Ground-state bootstrap of three planar rotors with gear-like coupling

The angles φⱼ have period 2π, and nⱼ = −i ∂/∂φⱼ has no cut-off. H = n₁² + n₂² + n₃² + V, with
  V = −2 cos(φ₁ + φ₃) − 2 cos(φ₂ + φ₃) − 4 cos 3φ₁ − 4 cos 3φ₃.
Bound the ground energy E₀ on both sides.

Bounds are rounded outwards (lower ones down, upper ones up). Gaps and growth factors come from the printed numbers.

The ground state is invariant under (φ₁, φ₂, φ₃) → (−φ₁, −φ₂, −φ₃). For an angle θ, write i[H, θ] = 2κm with [θ, m] = i, and V′ = i[m, V]. The stationarity of m sin tθ is the recursion 2κt⟨m cos tθ m⟩ = ⟨V′ sin tθ⟩ − ½κt³⟨cos tθ⟩. For instance, at t = 1:
  θ = 3φ₁: κ = 9, m = (1/3)n₁, V′ = (2 sin(φ₁ + φ₃) + 12 sin 3φ₁)/3
    ⟨m cos θ m⟩ = (12 − 27⟨cos 3φ₁⟩ + 2⟨cos(2φ₁ − φ₃)⟩ − 2⟨cos(4φ₁ + φ₃)⟩ − 12⟨cos 6φ₁⟩)/108
  θ = φ₁ + φ₃: κ = 2, m = 0.5n₁ + 0.5n₃, V′ = 2 sin(φ₁ + φ₃) + sin(φ₂ + φ₃) + 6 sin 3φ₁ + 6 sin 3φ₃
    ⟨m cos θ m⟩ = 0.25 − 0.25⟨cos(φ₁ + φ₃)⟩ + 0.125⟨cos(φ₁ − φ₂)⟩ + 0.75⟨cos(2φ₁ − φ₃)⟩ + 0.75⟨cos(φ₁ − 2φ₃)⟩ − 0.25⟨cos(2φ₁ + 2φ₃)⟩ − 0.125⟨cos(φ₁ + φ₂ + 2φ₃)⟩ − 0.75⟨cos(4φ₁ + φ₃)⟩ − 0.75⟨cos(φ₁ + 4φ₃)⟩
  θ = φ₂ + φ₃: κ = 2, m = 0.5n₂ + 0.5n₃, V′ = sin(φ₁ + φ₃) + 2 sin(φ₂ + φ₃) + 6 sin 3φ₃
    ⟨m cos θ m⟩ = 0.25 + 0.125⟨cos(φ₁ − φ₂)⟩ − 0.25⟨cos(φ₂ + φ₃)⟩ + 0.75⟨cos(φ₂ − 2φ₃)⟩ − 0.125⟨cos(φ₁ + φ₂ + 2φ₃)⟩ − 0.25⟨cos(2φ₂ + 2φ₃)⟩ − 0.75⟨cos(φ₂ + 4φ₃)⟩

For a real periodic F, H is the local energy ε = (H exp F)/exp F plus a positive form in the operators ∂ⱼ − ∂ⱼF. Take
  F = 0.15 cos(φ₁ + φ₃) + 0.4 cos(φ₂ + φ₃) + 0.36 cos 3φ₁ + 0.31 cos 3φ₃
  ∂₁F = −0.15 sin(φ₁ + φ₃) − 1.08 sin 3φ₁
  ∂₂F = −0.4 sin(φ₂ + φ₃)
  ∂₃F = −0.15 sin(φ₁ + φ₃) − 0.4 sin(φ₂ + φ₃) − 0.93 sin 3φ₃
  ε = −1.19815 − 1.7 cos(φ₁ + φ₃) − 0.06 cos(φ₁ − φ₂) − 1.2 cos(φ₂ + φ₃) − 0.76 cos 3φ₁ − 0.162 cos(2φ₁ − φ₃) − 0.1395 cos(φ₁ − 2φ₃) − 0.372 cos(φ₂ − 2φ₃) − 1.21 cos 3φ₃ + 0.0225 cos(2φ₁ + 2φ₃) + 0.06 cos(φ₁ + φ₂ + 2φ₃) + 0.16 cos(2φ₂ + 2φ₃) + 0.162 cos(4φ₁ + φ₃) + 0.1395 cos(φ₁ + 4φ₃) + 0.372 cos(φ₂ + 4φ₃) + 0.5832 cos 6φ₁ + 0.43245 cos 6φ₃
A sum of squares proves ε ≥ −5.8, so E₀ ≥ −5.8. With more harmonics,
  F = 0.16 cos(φ₁ + φ₃) + 0.39 cos(φ₂ + φ₃) + 0.42 cos 3φ₁ + 0.38 cos 3φ₃ − 0.02 cos 6φ₁ − 0.02 cos 6φ₃
  ε = −1.6357 − 1.68 cos(φ₁ + φ₃) − 0.0624 cos(φ₁ − φ₂) − 1.22 cos(φ₂ + φ₃) − 0.0688 cos 3φ₁ − 0.2016 cos(2φ₁ − φ₃) − 0.1824 cos(φ₁ − 2φ₃) − 0.4446 cos(φ₂ − 2φ₃) − 0.4432 cos 3φ₃ + 0.0256 cos(2φ₁ + 2φ₃) + 0.0624 cos(φ₁ + φ₂ + 2φ₃) + 0.1521 cos(2φ₂ + 2φ₃) + 0.2016 cos(4φ₁ + φ₃) + 0.1824 cos(φ₁ + 4φ₃) + 0.4446 cos(φ₂ + 4φ₃) + 0.0738 cos 6φ₁ + 0.0192 cos(5φ₁ − φ₃) + 0.0192 cos(φ₁ − 5φ₃) + 0.0468 cos(φ₂ − 5φ₃) − 0.0702 cos 6φ₃ − 0.0192 cos(7φ₁ + φ₃) − 0.0192 cos(φ₁ + 7φ₃) − 0.0468 cos(φ₂ + 7φ₃) − 0.1512 cos 9φ₁ − 0.1368 cos 9φ₃ + 0.0072 cos 12φ₁ + 0.0072 cos 12φ₃
Now ε ≥ −5.2, so E₀ ≥ −5.2.

At level L, an operator O combines products of up to L of V's exponentials, and of up to L − 1 with one nⱼ. Every state has ⟨O†O⟩ ≥ 0, and the ground state is stationary and has ⟨O†[H, O]⟩ ≥ 0 too. The least and greatest ⟨H⟩ that they allow bound E₀, by exactly checked semidefinite duals. The gap is from the lower bound to the best trial energy, relative to the energy gained from V, −E₀ ≈ 3.65.

L | operators | lower, from ⟨O†O⟩ alone | lower | upper | gap | seconds
1 | 12 | −5.20 | −4.60 | none | 0.26 | 0.1
2 | 68 | −3.76 | −3.696 | 1.82 | 0.013 | 11

Trial states give E₀ ≤ −3.54 (a product state) and E₀ ≤ −3.647 (all |nⱼ| ≤ 13). With constraints left out at level 2:

restriction | lower | distance from the best trial energy grows by
no exponential multiplies an nⱼ | −3.86 | ×4.3
only multiples of one term's angle | −3.81 | ×3.3
no new operator uses φ₁ + φ₃ | −3.85 | ×4.1

The constraints bound other means too. The last two columns are uncertified.

mean of | certified at level 2, with ⟨H⟩ ≤ the trial energy | an optimum of ⟨O†O⟩ ≥ 0 at level 1 | product state
cos(φ₁ + φ₃) | [0.73, 0.85] | 0.82 | 0.82
cos(φ₂ + φ₃) | [0.625, 0.714] | 0.70 | 0.67
cos 3φ₁ | [0.413, 0.496] | 0.53 | 0.47
cos 3φ₃ | [0.432, 0.509] | 0.54 | 0.50

The harmonic approximation min V + ½Σω, with min V ≈ −12 and ω ≈ 1.95, 8.58, 9.09, gives −2.19, which is provably too high.